Temple's bound for H₇⁶⁺ as a piece of the triangular lattice

Nuclei 1–7, each of charge 1, are fixed in the xy plane at (0,2), (1,1), (1,3), (2,0), (2,4), (3,1) and (3,3), with x in units of 0.75 and y in units of 0.75√3. An electron in ℝ³, at distances r₁, …, r₇ from them, has H = −½Δ − 1/r₁ − … − 1/r₇ in atomic units. We enclose its ground energy E from a trial function's mean ⟨H⟩ and variance σ².

Bounds are rounded outwards (lower ones down, upper ones up), and gaps come from the printed numbers. Each basis's ⟨H⟩ and Eckart's numerator are rounded up, and ρ and Eckart's denominator down.

The point group C₂v makes the sites within {2,3}, {4,5} and {6,7} equivalent. The distances, which the sums use unrounded, are
site | to 1 | to 2 | to 3 | to 4 | to 5 | to 6 | to 7 | others' charge/distance, summed | ⟨H⟩ in its 1s orbital
1 | 0 | 1.5 | 1.5 | 3 | 3 | 2.60 | 2.60 | 2.77 | −3.08
2 | 1.5 | 0 | 2.60 | 1.5 | 3.97 | 1.5 | 3 | 2.97 | −3.21
4 | 3 | 1.5 | 3.97 | 0 | 5.20 | 1.5 | 3.97 | 2.36 | −2.69
6 | 2.60 | 1.5 | 3 | 1.5 | 3.97 | 0 | 2.60 | 2.69 | −3.00

The ground state has no node, so the group leaves it unchanged, and all trial functions below are invariant too. If ρ is at most the next level of that symmetry, then ⟨(H−E)(H−ρ)⟩ ≥ 0, so E ≥ ⟨H⟩ − σ²/(ρ − ⟨H⟩) once ⟨H⟩ < ρ. Birman–Schwinger with N Sturmian shells on each of the 7 sites and a bounded tail certifies these floors under the first three such levels:
N | lowest | second | third | time
2 | −4.89 | −4.63 | −4.43 | 50 ms
4 | −3.79 | −3.16 | −2.84 | 50 ms
6 | −3.67 | −2.97 | −2.61 | 0.1 s
8 | −3.66 | −2.94 | −2.56 | 0.3 s
12 | −3.644 | −2.920 | −2.545 | 3.2 s
So take ρ = −2.92.

As a first trial function u, add up
−2e^(−0.2r₁²) + 8e^(−1.5r₁²);
4e^(−0.2rᵢ²) + 10e^(−1.5rᵢ²) for i = 2,3;
−e^(−0.2rᵢ²) + 3e^(−1.5rᵢ²) for i = 4,5;
e^(−0.2rᵢ²) + 6e^(−1.5rᵢ²) for i = 6,7.
With T = −½Δ and V = T − H, normalized u has ⟨T⟩ = 0.636, ⟨V⟩ = 4.151, ‖Tu‖² = 1.446, 2⟨Tu,Vu⟩ = 7.265 and ⟨V²⟩ = 18.992. So ⟨H⟩ is in [−3.515, −3.514] and σ² = ‖Hu‖² − ⟨H⟩² ≈ 1.446 − 7.265 + 18.992 − 12.350, from unrounded integrals, is at most 0.823, which gives E ≥ −3.515 − 0.823/0.594 ≥ −4.91.

Now give each site Gaussians with exponents 0.04×2.5ʲ, j = 0–31 for s, 1–10 for p, 1–6 for d and 2–4 for f, and keep their combinations of that symmetry; the interval integrals take 42 s. Temple uses the Ritz vector, and Lehmann's bound is Temple's maximized over the basis, which grows in j or in angular momentum, whichever gives the smaller σ². The split is the percentage of σ² within 0.1 of a site, from 0.1 to 1, and beyond 1 (uncertified).
basis | size | ⟨H⟩ | σ² ≤ | split | Temple | Lehmann | its gap/(−E)
s, j≤3 | 16 | −3.543 | 0.772 | 36/51/13 | −4.79 | −4.69 | 32%
s, j≤6 | 28 | −3.594 | 0.429 | 66/23/11 | −4.24 | −4.18 | 16%
s, j≤10 | 44 | −3.596 | 0.169 | 36/37/27 | −3.85 | −3.83 | 6.4%
sp, j≤10 | 114 | −3.6388 | 0.0680 | 85/7/8 | −3.734 | −3.730 | 2.5%
sp, j≤15 | 134 | −3.6388 | 0.0163 | 38/28/34 | −3.662 | −3.660 | 0.58%
spd, j≤15 | 200 | −3.64082 | 0.00655 | 92/3/5 | −3.6500 | −3.6497 | 0.24%
spd, j≤20 | 220 | −3.64082 | 0.00118 | 53/18/29 | −3.6425 | −3.6424 | 0.043%
spd, j≤25 | 240 | −3.640826 | 0.000624 | 12/33/55 | −3.64170 | −3.64160 | 0.021%
spdf, j≤25 | 282 | −3.640886 | 0.000145 | 44/26/30 | −3.64109 | −3.64107 | 0.0051%
spdf, j≤31 | 306 | −3.640886 | 8.72×10⁻⁵ | 7/44/49 | −3.64101 | −3.64099 | 0.0029%
In the last row Temple's bound is 8.72×10⁻⁵/0.721 ≈ 0.00012 under ⟨H⟩, and beats the Sturmian floor −3.644.

Raising the top exponent from 37253 to 3.6×10⁶ divides σ² by 5.6 and lifts Temple's bound by 0.0075, while the unrounded ⟨H⟩ moves by 6×10⁻⁹. A missing cusp costs variance in proportion to (charge × ψ)² at the site. The best ψ has |ψ| = 0.36 at {1}, |ψ| = 0.41 at {2,3}, |ψ| = 0.15 at {4,5} and |ψ| = 0.26 at {6,7}, which, counting every site, predicts shares of 20%, 52%, 7% and 21%; within 0.1 of the sites, the row spd, j≤15 has 20%, 52%, 7% and 21%.

Leaving out some of the 306 functions moves the two unrounded bounds as follows:
left out | ⟨H⟩ rises by | Lehmann falls by
j>10 | 5.7×10⁻⁶ | 0.077
exponents up to 0.1 | 2.1×10⁻⁶ | 1.0×10⁻⁵
p | 0.00060 | 0.011
d | 0.0013 | 0.0074
f | 6.0×10⁻⁵ | 0.00052
those on {1} | 0.0068 | 0.0032
those on {2,3} | 0.022 | 0.17
those on {4,5} | 0.0024 | 0.0025
those on {6,7} | 0.0086 | 0.0052

The second level's floor from N = 2, −4.63, is under E itself and can't serve as ρ. With ρ = −3.16 from N = 4, Temple's last gap would be 0.00018 in place of 0.00012. Ignoring symmetry, ρ couldn't exceed the first excited level, about −3.329 (uncertified), which would widen the gap at least 2.3-fold. Lehmann's method with two levels under ρ = −2.55 gives E ≥ −3.64096. Its floor for the second level of this symmetry, with the second Ritz value, puts that level in [−2.91512, −2.91500], which is [0.72576, 0.72596] above E. By Eckart's inequality, at most (⟨H⟩ − E)/(ρ − E) ≤ 7.4×10⁻⁵/0.720 ≤ 0.00011 of the last Ritz vector's squared norm lies outside the true state. Altogether −3.64096 ≤ E ≤ −3.640886.